Second-order bounds on the spin population of Co in quartet CoO

CoO has a bond of 1.62 Å, with z pointing from Co to O. Ĥ is the Coulomb Hamiltonian of 15 electrons (20 more are frozen) in 10 orbitals: 7σ² 1δ³ 8σ² 3π⁴ 9σ² 4π² of Hartree–Fock (ROHF) in def2-TZVP, and the virtual combination closest to the MINAO space. Its rounded integrals define a finite-basis problem, not the continuum one. Energies are in Eh, with totals counted from E(ROHF) = −1456.151 Eh. The spin-averaged Fock levels are 7σ −1.137 (89% on O), 1δ −0.659/−0.224, 8σ −0.638 (86% on Co), 3π −0.415 (92% on O), 9σ −0.341 (65% on O), 4π −0.203 (94% on Co) and 10σ 0.084 (69% on Co). Percentages are uncertified weights of orbitals on atoms and, below, of vectors in excitations i → a of the ROHF determinant (only the largest are listed).

ψ is the lowest of 432 ⁴A₁ states (in C₂v), and A is the spin population of Co, n↑ − n↓ on that atom for the largest S_z. Operators are projected on these states. Atomic orbitals are the valence MINAO functions, projected on the active orbitals and Löwdin-orthogonalized. Enclose ⟨A⟩ in ψ with a width quadratic in the error of the trial states φ: Ritz vectors in the Hartree–Fock determinant's Krylov spaces. A sharp floor under the second level may be used. Bounds are rounded outwards. Widths are taken from the printed bounds; other table entries, intermediate steps and diagnostics use unrounded values.

As exceptions, shares of the width and ratios quoted in the text come from the printed numbers. The bound s on the sine of φ's angle to ψ is rounded up.

The one-electron matrix of n↑ has the rounded eigenvalues 0 (×4), 1 (×6). Filling the unrounded ones from either end with 9 up spins and 6 down spins gives A₋ = −1 ≤ A ≤ A₊ = 4. The second ⁴A₁ level (47% 8σ 3π → 4π 10σ), rounded down, is β = 0.023. A verified Cholesky factorization of Ĥ − β plus a rank-one term proves that only ψ lies below it (this step needs the whole matrix, and is not timed below). Let E and a be the means in φ, r = (Ĥ − E)φ, σ = ‖r‖ and f = (A − a)φ. By Temple and Eckart, the sine of φ's angle to ψ is at most s = σ/√(σ² + (β − E)²).

For x ⊥ φ, subtracting [Ĥ, |x⟩⟨φ| − |φ⟩⟨x|] from A leaves ⟨A⟩ unchanged since ψ is an eigenstate (the hypervirial theorem). In φ, the mean becomes a′ = a − 2⟨r, x⟩ and the spread ρ = ‖f − Kx‖, where K is Ĥ − E projected off φ. Splitting ψ along and across φ then puts ⟨A⟩ between a′ ∓ 2sρ + s²(A∓ − a′ ∓ 2σ‖x‖), and solving Kx ≈ f removes the term linear in s.

Krylov 16 has E = −0.0631 and σ = 0.002946, so s = 0.002946/√(0.002946² + 0.0861²) < 0.0343. It has a = 2.55262, ‖f‖ = 0.7698 and ⟨r, f⟩ = 0.000181. On f, K has mean 0.24980 and root mean square 0.37473, so the best multiple is x = (0.24980/0.37473²) f = 1.78 f, with ρ = 0.7698×√(1 − (0.24980/0.37473)²) ≈ 0.574. With x minimizing ρ among m vectors f, Kf, …:
m | ms | ρ | ‖x‖ | a′ | 2sρ | lower | upper
0 | – | 0.770 | 0 | 2.55262 | 0.0527 | 2.49 | 2.61
1 | 0.6 | 0.574 | 1.37 | 2.55198 | 0.0392 | 2.508 | 2.593
2 | 2 | 0.427 | 3.00 | 2.55073 | 0.0292 | 2.517 | 2.582
4 | 4 | 0.224 | 5.10 | 2.54872 | 0.0153 | 2.529 | 2.566
8 | 6 | 0.0819 | 6.19 | 2.54721 | 0.00560 | 2.537 | 2.555
16 | 9 | 0.00602 | 6.48 | 2.54662 | 0.000411 | 2.5420 | 2.5488
32 | 12 | 3.44×10⁻⁵ | 6.49 | 2.54658 | 2.35×10⁻⁶ | 2.5423 | 2.5484

At m = 16 the bounds are 2.54662 − 0.000411 − 0.00117×(3.547 + 0.038) and 2.54662 + 0.000411 + 0.00117×(1.453 + 0.038). The two terms in ρ are then 12% of the width, against 88% at m = 0. The last x is 46% 9σ → 10σ, 16% 3π → 4π and 16% 8σ 3π → 4π 10σ, and its largest contributions to a′ − a are −0.0072 (9σ → 10σ), 0.0044 (3π → 4π) and −0.0014 (8σ 3π → 4π 10σ).

Diagonalization gives 2.546544, from which these errors are counted. Each row uses the first m within 15% of its best width (before clipping to A's range), and the last column divides its width by 0.313, the distance from ROHF's 2.860 to the uncertified true 2.547 (A₋ or A₊ marks a bound no better than that):
φ | dimension | σ | s | error of a | of the last a′ | width at m = 0 | m used | lower | upper | relative width
ROHF | 1 | 0.181 | 0.992 | 0.31 | −0.72 | 5.0 | 0 | A₋ | A₊ | 16
Krylov 2 | 2 | 0.121 | 0.915 | 0.31 | −0.046 | 5.0 | 0 | A₋ | A₊ | 16
Krylov 4 | 4 | 0.0754 | 0.721 | 0.27 | 0.0089 | 4.3 | 4 | 0.0 | A₊ | 13
Krylov 6 | 6 | 0.0522 | 0.545 | 0.18 | −0.00031 | 3.3 | 8 | 1.1 | 3.4 | 7.3
Krylov 8 | 8 | 0.0375 | 0.408 | 0.11 | −0.0023 | 2.2 | 8 | 1.8 | 3.0 | 3.8
Krylov 12 | 12 | 0.00917 | 0.107 | 0.027 | 0.00011 | 0.40 | 16 | 2.504 | 2.566 | 0.20
Krylov 16 | 16 | 0.00295 | 0.0343 | 0.0061 | 3.2×10⁻⁵ | 0.12 | 16 | 2.5420 | 2.5488 | 0.022
Krylov 24 | 24 | 0.000248 | 0.00289 | 0.00016 | −3.7×10⁻⁷ | 0.0090 | 32 | 2.546514 | 2.546557 | 0.00014

For ROHF and Krylov 2 the commutator gains less than 15%. From Krylov 2 to Krylov 24, s falls 320-fold, the plain width 560-fold and the corrected one 120000-fold. The ROHF value, 2.8598866, is first excluded by Krylov 12, and Krylov 24 proves that correlation in this space lowers ⟨A⟩ by 0.313329 to 0.313373. ⟨A⟩ is positive, as Krylov 6 is the first to prove. Of the uncertified shift, −0.313, changes of spin occupation (chiefly 1δ −0.012, 8σ +0.066, 3π +0.188, 4π −0.196 and 10σ −0.045) supply −0.156. The other −0.157 is off-diagonal, A_pq times the spin density matrix, with its largest terms from 3π–4π (4×0.255×(−0.154) ≈ −0.16) and 9σ–10σ (2×0.388×(−0.0497) ≈ −0.039).

Changing Co–O from 1.62 Å, with new orbitals, Krylov 24 gives:
Co–O | ROHF | range | s | m | ρ | a′ | lower | upper
1.40 Å | 2.71 | [−1, 4] | 0.00043 | 32 | 3.8×10⁻⁶ | 2.4086794 | 2.4086787 | 2.4086797
1.80 Å | 2.93 | [−1, 4] | 0.0081 | 32 | 0.00029 | 2.70520 | 2.70494 | 2.70529
1.90 Å | 2.96 | [−1, 4] | 0.017 | 32 | 0.00071 | 2.8006 | 2.7995 | 2.8010

So ⟨A⟩ rises at each step from 1.40 Å to 1.90 Å.